The three lowest ³P° levels of He, with all forces screened at κ = 0.006

Two electrons move in continuous space around a fixed nucleus of charge 2. In atomic units,
H = p₁²/2 + p₂²/2 − 2exp(−0.006r₁)/r₁ − 2exp(−0.006r₂)/r₂ + exp(−0.006r₁₂)/r₁₂.
The ³P° sector has L = 1, odd parity and antisymmetry in the positions of 1 and 2. Its continuum starts at E∞, the screened 1s energy of He⁺. Enclose its lowest levels E₁ ≤ E₂ ≤ E₃, relative to the binding energies Bₖ = E∞ − Eₖ, taking the bound on E₄ from a homotopy.

Bounds and the final ranges are rounded outwards (lower ends down, upper ends up), but Ritz values along the path to the nearest. Gaps, shortfalls and margins come from the printed numbers, unless stated otherwise.

The start. Dropping exp(−0.006r₁₂)/r₁₂ leaves H(0), two electrons in −2exp(−0.006r)/r. Counting nodes in interval arithmetic gives −1.988026947 ≤ E∞ ≤ −1.988026946. Every other orbital lies above −0.49, and twice that exceeds E∞, so below E∞ one electron stays in 1s. Screening raises a level by between 0 and 0.012:
orbital | Coulomb | screened ≥ | Coulomb + 0.012
2p | −0.500000 | −0.488092 | −0.488000
3p | −0.222222 | −0.210445 | −0.210222
4p | −0.125000 | −0.113406 | −0.113000
5p | −0.080000 | −0.068633 | −0.068000
6p | −0.055556 | −0.044459 | −0.043556
7p | −0.040816 | −0.030029 | −0.028816
8p | −0.031250 | −0.020807 | −0.019250
9p | −0.024691 | −0.014623 | −0.012691
10p | −0.020000 | −0.010332 | −0.008000
11p | −0.016529 | −0.007284 | −0.004529
12p | −0.013889 | −0.005085 | −0.001889
Adding E∞, the lowest ³P° levels of H(0) are at least −2.47612 (1s2p), −2.19848 (1s3p), −2.10144 (1s4p), −2.05666 (1s5p), −2.03249 (1s6p), −2.01806 (1s7p), −2.00884 (1s8p), −2.00265 (1s9p), −1.99836 (1s10p), −1.99532 (1s11p) and −1.99312 (1s12p).

The homotopy. H(t) = H(0) + t exp(−0.006r₁₂)/r₁₂ increases with t, so a lower bound on a level holds for all later t. Each step picks a t at which level j is still under the known bound ρ on level j + 1, and bounds level j by Temple's inequality, Eⱼ ≥ ⟨H⟩ − σ²/(ρ − ⟨H⟩), for a function of 183 terms with variance σ². It starts from H(0)'s level 11, and rounds each bound down:
t | known | ⟨H(t)⟩ | σ² | new
0.215 | E₁₁ ≥ −1.99312 | −1.993229 | 8.01e-9 | E₁₀ ≥ −1.99331
0.41 | E₁₀ ≥ −1.99331 | −1.993464 | 2.68e-8 | E₉ ≥ −1.99364
0.585 | E₉ ≥ −1.99364 | −1.993867 | 5.40e-8 | E₈ ≥ −1.99411
0.745 | E₈ ≥ −1.99411 | −1.994449 | 9.25e-8 | E₇ ≥ −1.99473
0.9 | E₇ ≥ −1.99473 | −1.995139 | 1.48e-7 | E₆ ≥ −1.99551
1 | E₆ ≥ −1.99551 | −1.997074 | 2.40e-7 | E₅ ≥ −1.99723
1 | E₅ ≥ −1.99723 | −2.002743 | 2.69e-6 | E₄ ≥ −2.00324
So the index falls from 11 to 4, and that level's Ritz value at t = 1 is −2.00317.

The lowest Ritz values along the path, in the homotopy's space of 183 terms:
t | E₁ | E₂ | E₃ | E₄ | E₅
0 | −2.47612 | −2.19847 | −2.10143 | −2.05666 | −2.03249
0.25 | −2.36945 | −2.15046 | −2.07470 | −2.03995 | −2.02127
0.5 | −2.27285 | −2.10789 | −2.05126 | −2.02542 | −2.01160
0.75 | −2.18757 | −2.07104 | −2.03121 | −2.01313 | −2.00352
1 | −2.11527 | −2.04032 | −2.01473 | −2.00317 | −1.99708

Temple and Lehmann. Take the bound on E₄ as ρ = −2.00324. No level lies between E₃ and ρ, so (H − E₃)(H + 2.00324) ≥ 0. Any ψ with ⟨H⟩ < −2.00324 and variance σ² then gives E₃ ≥ ⟨H⟩ − σ²/(−2.00324 − ⟨H⟩). Temple's bound uses the third Rayleigh–Ritz function, and Lehmann's the function that maximizes the right-hand side, among
ψ = [w₂P(Ω) + w₁P(Ω − 2)] exp(−2r₁ − 0.19r₂) + w₂P(Ω − 2) exp(−3r₁ − 3r₂) − (1 ↔ 2),
where wⱼ = xⱼ + iyⱼ, and each P(n) is any polynomial of degree n in r₁, r₂, r₁₂ (absent for n < 0). The table gives the Ritz upper bound, that function's variance, the two lower bounds, and the gap from Lehmann to Ritz.
Ω | terms | Ritz | σ² | Temple | Lehmann | gap/B₃ | seconds
1 | 4 | −0.043 | 1.35 | – | – | – | 0.06
2 | 12 | −2.0108 | 3.22e-4 | −2.054 | −2.0194 | 0.32 | 0.2
3 | 28 | −2.01339 | 8.04e-4 | −2.093 | −2.0152 | 0.068 | 0.4
4 | 55 | −2.01438 | 7.76e-4 | −2.085 | −2.01505 | 0.025 | 0.8
5 | 96 | −2.01466 | 3.53e-4 | −2.046 | −2.01491 | 0.0094 | 2
6 | 154 | −2.01471 | 1.10e-4 | −2.0244 | −2.01487 | 0.0060 | 5
Up to Ω = 1 the Ritz value exceeds −2.00324, so no lower bound is given. Interval arithmetic certifies −2.01487 ≤ E₃ ≤ −2.01471, and the upper bound gives the scale B₃ ≈ 0.02668.

A certificate of 10 terms:
ψ = (1 − 0.61r₂ − 0.006r₁₂ + 0.086r₂² + 0.0011r₂r₁₂ − 0.0031r₂³ − 0.00004r₂²r₁₂) w₂ exp(−2r₁ − 0.19r₂) + (−1.7r₂ − 0.79r₁ + 0.83r₁₂) w₂ exp(−3r₁ − 3r₂) − (1 ↔ 2)
has ⟨H⟩ ≈ −2.007590 and σ² ≈ 3.30e-5. Subtracting 3.30e-5/0.00435 gives E₃ ≥ −2.01518, which is 0.018 B₃ short of the upper bound. Refitting without each term in turn, with unrounded coefficients, multiplies the shortfall by 1.4, 2.5, 1.0, 4.9, 1.1, 9.6, 1.1, 1.1, 1.0, 1.0.

What mattered for E₃. With the space at Ω = 5 restricted in one way at a time, the unrounded bounds lie this far from the unrounded Ritz value at Ω = 6, in units of B₃:
restriction | terms | Ritz above | Lehmann below
full space | 96 | 0.0022 | 0.0069
without exp(−3r₁ − 3r₂) | 76 | 0.0078 | 0.0075
no r₁₂ in P | 41 | 0.0047 | 0.0091
even powers of r₁₂ in P | 60 | 0.0031 | 0.0076
P linear in r₁₂ | 68 | 0.0023 | 0.0069
P quadratic in r₁₂ | 84 | 0.0022 | 0.0069
only the factor w₂ | 76 | 0.0028 | 0.0069

Level 2. The lower bound on E₃, rounded down, now serves as ρ = −2.0149, with
ψ = [w₂P(Ω) + w₁P(Ω − 2)] exp(−2r₁ − 0.56r₂) + w₂P(Ω − 2) exp(−3r₁ − 3r₂) − (1 ↔ 2).
Ω | terms | Ritz | σ² | Temple | Lehmann | gap/B₂ | seconds
1 | 4 | −1.999 | 0.0155 | – | – | – | 0.04
2 | 12 | −2.032 | 0.00587 | −2.38 | −2.108 | 1.5 | 0.1
3 | 28 | −2.0390 | 0.00137 | −2.096 | −2.0475 | 0.16 | 0.3
4 | 55 | −2.0401 | 3.72e-4 | −2.055 | −2.0416 | 0.029 | 0.7
5 | 96 | −2.04029 | 6.34e-5 | −2.0428 | −2.04044 | 0.0029 | 2
6 | 154 | −2.040313 | 8.02e-6 | −2.04063 | −2.040330 | 3.3e-4 | 5
Up to Ω = 1 the Ritz value exceeds −2.0149, so no lower bound is given. So −2.040330 ≤ E₂ ≤ −2.040313, and the upper bound gives the scale B₂ ≈ 0.05229.

A certificate of 9 terms:
ψ = (1 − 0.34r₂ + 0.1r₁₂ + 0.089r₂² − 0.011r₁r₂ + 0.012r₁r₁₂ − 0.015r₁₂² − 0.013r₂³ + 0.00082r₂r₁₂²) w₂ exp(−2r₁ − 0.56r₂) − (1 ↔ 2)
has ⟨H⟩ ≈ −2.0394 and σ² ≈ 4.804e-4. Subtracting 4.804e-4/0.0245 gives E₂ ≥ −2.060, which is 0.38 B₂ short of the upper bound. Refitted without each term in turn, the shortfall grows by factors of 2.7, 2.2, 1.8, 2.2, 1.1, 1.1, 1.5, 4.0, 1.2.

Where the slack in E₂ is. By quadrature, each range of the larger distance holds these shares of the Ritz function's probability and variance:
max(r₁, r₂) | probability at Ω = 5 | σ² at Ω = 2 | σ² at Ω = 5
below 0.2 | < 0.1% | 2.4% | 18.2%
0.2 to 2 | 2.4% | 70.5% | 59.3%
2 to 10 | 27.8% | 22.4% | 15.2%
10 to 30 | 69.8% | 4.7% | 7.2%
above 30 | < 0.1% | < 0.1% | 0.1%

Level 1. The lower bound on E₂, rounded down, now serves as ρ = −2.0404, with
ψ = [w₂P(Ω) + w₁P(Ω − 2)] exp(−2r₁ − 0.85r₂) + w₂P(Ω − 2) exp(−3r₁ − 3r₂) − (1 ↔ 2).
Ω | terms | Ritz | σ² | Temple | Lehmann | gap/B₁ | seconds
0 | 1 | −2.0756 | 0.0272 | −2.85 | −2.85 | 6.1 | 0.03
1 | 4 | −2.1076 | 0.00672 | −2.208 | −2.184 | 0.60 | 0.05
2 | 12 | −2.1145 | 0.00130 | −2.133 | −2.1187 | 0.033 | 0.2
3 | 28 | −2.11518 | 2.783e-4 | −2.1190 | −2.11590 | 0.0057 | 0.4
4 | 55 | −2.115264 | 3.14e-5 | −2.11569 | −2.11537 | 8.3e-4 | 1
5 | 96 | −2.1152707 | 3.34e-6 | −2.115316 | −2.115284 | 1.0e-4 | 2
6 | 154 | −2.11527117 | 2.95e-7 | −2.1152752 | −2.1152726 | 1.1e-5 | 5
At Ω = 2, by the unrounded values, Lehmann gives up about 5.3e-4 in ⟨H⟩ to cut σ² from 0.00130 to 3.44e-4. So −2.1152726 ≤ E₁ ≤ −2.11527117, and the upper bound gives the scale B₁ ≈ 0.1272.

A certificate of 8 terms:
ψ = (1 + 0.2r₁₂ + 0.05r₂² − 0.057r₁r₂ + 0.057r₁r₁₂ − 0.032r₁₂² + 0.0093r₂³ + 0.002r₁₂³) w₂ exp(−2r₁ − 0.85r₂) − (1 ↔ 2)
has ⟨H⟩ ≈ −2.11503 and σ² ≈ 1.92e-4. Subtracting 1.92e-4/0.07463 gives E₁ ≥ −2.1177, which is 0.019 B₁ short of the upper bound. Refitted without each term in turn, the shortfall grows by factors of 32, 7.4, 2.5, 4.3, 4.3, 2.8, 2.1, 1.6.

Uncertified moments of three trial functions for E₁, where a cusp is the mean logarithmic slope of ψ at contact:
function | Ritz, Ω = 2 | Lehmann, Ω = 2 | Ritz, Ω = 6
⟨r₁⟩ = ⟨r₂⟩ | 2.569 | 2.470 | 2.675
⟨r₁₂⟩ | 4.493 | 4.300 | 4.702
⟨1/r₁₂⟩ | 0.2735 | 0.2838 | 0.2666
cusp in r₁ (Kato's value: −2) | −2.001 | −2.000 | −2.000

What the starting level buys:
start at t = 0 | steps in t | E₄ ≥ | margin over E₃'s upper bound, in B₃
E₄ ≥ −2.05666 | none | −2.05666 | too low
E₅ ≥ −2.03249 | 0.365 | −2.03344 | too low
E₆ ≥ −2.01806 | 0.32, 0.615 | −2.02 | too low
E₇ ≥ −2.00884 | 0.285, 0.55, 0.8 | −2.0116 | 0.12
E₈ ≥ −2.00265 | 0.265, 0.505, 0.725, 0.94 | −2.00605 | 0.32
E₉ ≥ −1.99836 | 0.245, 0.465, 0.67, 0.86, 1 | −2.00337 | 0.43
E₁₀ ≥ −1.99532 | 0.23, 0.435, 0.625, 0.8, 0.965, 1 | −2.00327 | 0.43
E₁₁ ≥ −1.99312 | 0.215, 0.41, 0.585, 0.745, 0.9, 1, 1 | −2.00324 | 0.43

What follows. One unit of energy is about 27.211 eV, and the approximate values come from the lower ends. The last 2 columns show how far each lower bound falls short of the best upper one, divided by that level's scale.
k | Bₖ | ≈ Bₖ in eV | H(0) | Lehmann
1 | 0.12724422 to 0.12724566 | 3.46 | 2.8 | 1.1e-5
2 | 0.052286 to 0.052304 | 1.42 | 3.0 | 3.3e-4
3 | 0.02668 to 0.02685 | 0.726 | 3.3 | 0.0060
The fourth ³P° level is bound by at most 0.016.